The hyperfine ground state of a quantum dot with 25 nuclei

A spin 1/2, S₁, has H = Σ A S₁·I (model values, MHz) with 1 × ¹¹⁵In (I = 9/2, A = 60), 1 × ²⁷Al (I = 5/2, A = 50), 1 × ⁷¹Ga (I = 3/2, A = 20), 4 × ⁷¹Ga (I = 3/2, A = 15), 6 × ⁷⁵As (I = 3/2, A = 3) and 12 × ⁷¹Ga (I = 3/2, A = 1). Bound the lowest energy E₀.

Bounds are rounded outwards (lower ones down, upper ones up), term by term in the sums for δ. Errors come from the printed bounds.

E₀ is at least the sum of the minima of H's parts, and for spins a ≤ b a dot product lies between −a(b+1) and ab. Nucleus by nucleus, E₀ ≥ −60×(1/2)×(9/2 + 1) − 50×(1/2)×(5/2 + 1) − 20×(1/2)×(3/2 + 1) − 4×15×(1/2)×(3/2 + 1) − 6×3×(1/2)×(3/2 + 1) − 12×1×(1/2)×(3/2 + 1) = −390.

Call the groups' total spins S₂ to S₇. A star of bonds has no sign problem, so by Perron–Frobenius the ground state has each at its largest size, K = 9/2 for S₂, 5/2 for S₃, 3/2 for S₄, 4×3/2 = 6 for S₅, 6×3/2 = 9 for S₆ and 12×3/2 = 18 for S₇. Lieb–Mattis gives its total spin, S = |9/2 + 5/2 + 3/2 + 6 + 9 + 18 − 1/2| = 41. The collinear state gives E₀ ≤ −(1/2)×(60×9/2 + 50×5/2 + 20×3/2 + 15×6 + 3×9 + 1×18) = −280, and group by group E₀ ≥ −60×(1/2)×(9/2 + 1) − 50×(1/2)×(5/2 + 1) − 20×(1/2)×(3/2 + 1) − 15×(1/2)×(6 + 1) − 3×(1/2)×(9 + 1) − 1×(1/2)×(18 + 1) = −354.5.

Slice the couplings into nested layers, each with one coupling to a sum of spins S(…):
  10 S₁·S₂ ≥ −10×(1/2)×(9/2 + 1) = −27.5
  30 S₁·S(2,3) ≥ −30×(1/2)×(7 + 1) = −120
  5 S₁·S(2,3,4) ≥ −5×(1/2)×(17/2 + 1) = −23.75
  12 S₁·S(2,3,4,5) ≥ −12×(1/2)×(29/2 + 1) = −93
  2 S₁·S(2…6) ≥ −2×(1/2)×(47/2 + 1) = −24.5
  S₁·S(2…7) ≥ −1×(1/2)×(83/2 + 1) = −21.25
So E₀ ≥ −310.

For spin 1/2 and A > 0 the ground state has every group up and the central spin down, mixed with single flip-flops. Its energy is −ΣAK/2 − δ, where the secular equation reads δ = Σ A²K/(2ΣAK + 2δ − A). Here 2ΣAK = 1120 and A²K = 60²×9/2 = 16200, 50²×5/2 = 6250, 20²×3/2 = 600, 15²×6 = 1350, 3²×9 = 81, 1²×18 = 18. The right side falls with δ, so upper and lower bounds alternate, starting from half the largest A:
  δ ≤ 30 gives δ ≥ 16200/1120 + 6250/1130 + 600/1160 + 1350/1165 + 81/1177 + 18/1179 ≥ 14.46 + 5.53 + 0.51 + 1.15 + 0.06 + 0.01 = 21.72
  δ ≥ 21.72 gives δ ≤ 16200/1103.44 + 6250/1113.44 + 600/1143.44 + 1350/1148.44 + 81/1160.44 + 18/1162.44 ≤ 14.69 + 5.62 + 0.53 + 1.18 + 0.07 + 0.02 = 22.11
  δ ≤ 22.11 gives δ ≥ 16200/1104.22 + 6250/1114.22 + 600/1144.22 + 1350/1149.22 + 81/1161.22 + 18/1163.22 ≥ 14.67 + 5.609 + 0.524 + 1.174 + 0.069 + 0.015 = 22.061
  δ ≥ 22.061 gives δ ≤ 16200/1104.122 + 6250/1114.122 + 600/1144.122 + 1350/1149.122 + 81/1161.122 + 18/1163.122 ≤ 14.673 + 5.61 + 0.525 + 1.175 + 0.07 + 0.016 = 22.069
So E₀ ≥ −(1120/4 + 22.069) = −302.069, and E₀ ≤ −302.061.

From above, couple spins of sizes a and b to c (a ⊗ b → c), step by step. In a coupled state Sᵢ acts as gᵢS(X) (projection theorem), with g = 1 at first. Joining X to Y adds the energy G times the product S(X)·S(Y), where G = Σ A gᵢgⱼ over the bonds between them:
  Align S(2,3,4) to 17/2: g = 3/17 for spin 3/2, 5/17 for spin 5/2 and 9/17 for spin 9/2.
  Align S(5,6,7) to 33: g = 2/11 for spin 6, 3/11 for spin 9 and 6/11 for spin 18.
  S₁ with S(2,3,4), 1/2 ⊗ 17/2 → 8: product (72 − 0.75 − 80.75)/2 = −4.75, G = 60×(9/17) + 50×(5/17) + 20×(3/17) = 50, energy −237.5; g scales by (0.75 − 4.75)/72 = −1/18 and 19/18.
  S(1,2,3,4) with S(5,6,7), 8 ⊗ 33 → 41: product (1722 − 72 − 1122)/2 = 264, G = 15×(−1/18)×(2/11) + 3×(−1/18)×(3/11) + 1×(−1/18)×(6/11) = −5/22, energy −60.
So E₀ ≤ −237.5 − 60 = −297.5, with S = 41.

Diagonalizing 7 states certifies −302.0664 ≤ E₀ ≤ −302.0663 MHz. Measured from the upper end, and relative to the 22.0663 that it gains below the collinear state, the errors are 398% for nuclei, 238% for groups, 36% for layers, 0.012% for δ's lower bound on E₀ and 21% for the coupled state. At total Sᶻ = 41, ⟨Sᶻ⟩ ≈ −0.462 for S₁, 4.474 for S₂, 2.490 for S₃, 1.499 for S₄, 5.998 for S₅, 9.000 for S₆ and 18.000 for S₇, which add up to it apart from rounding.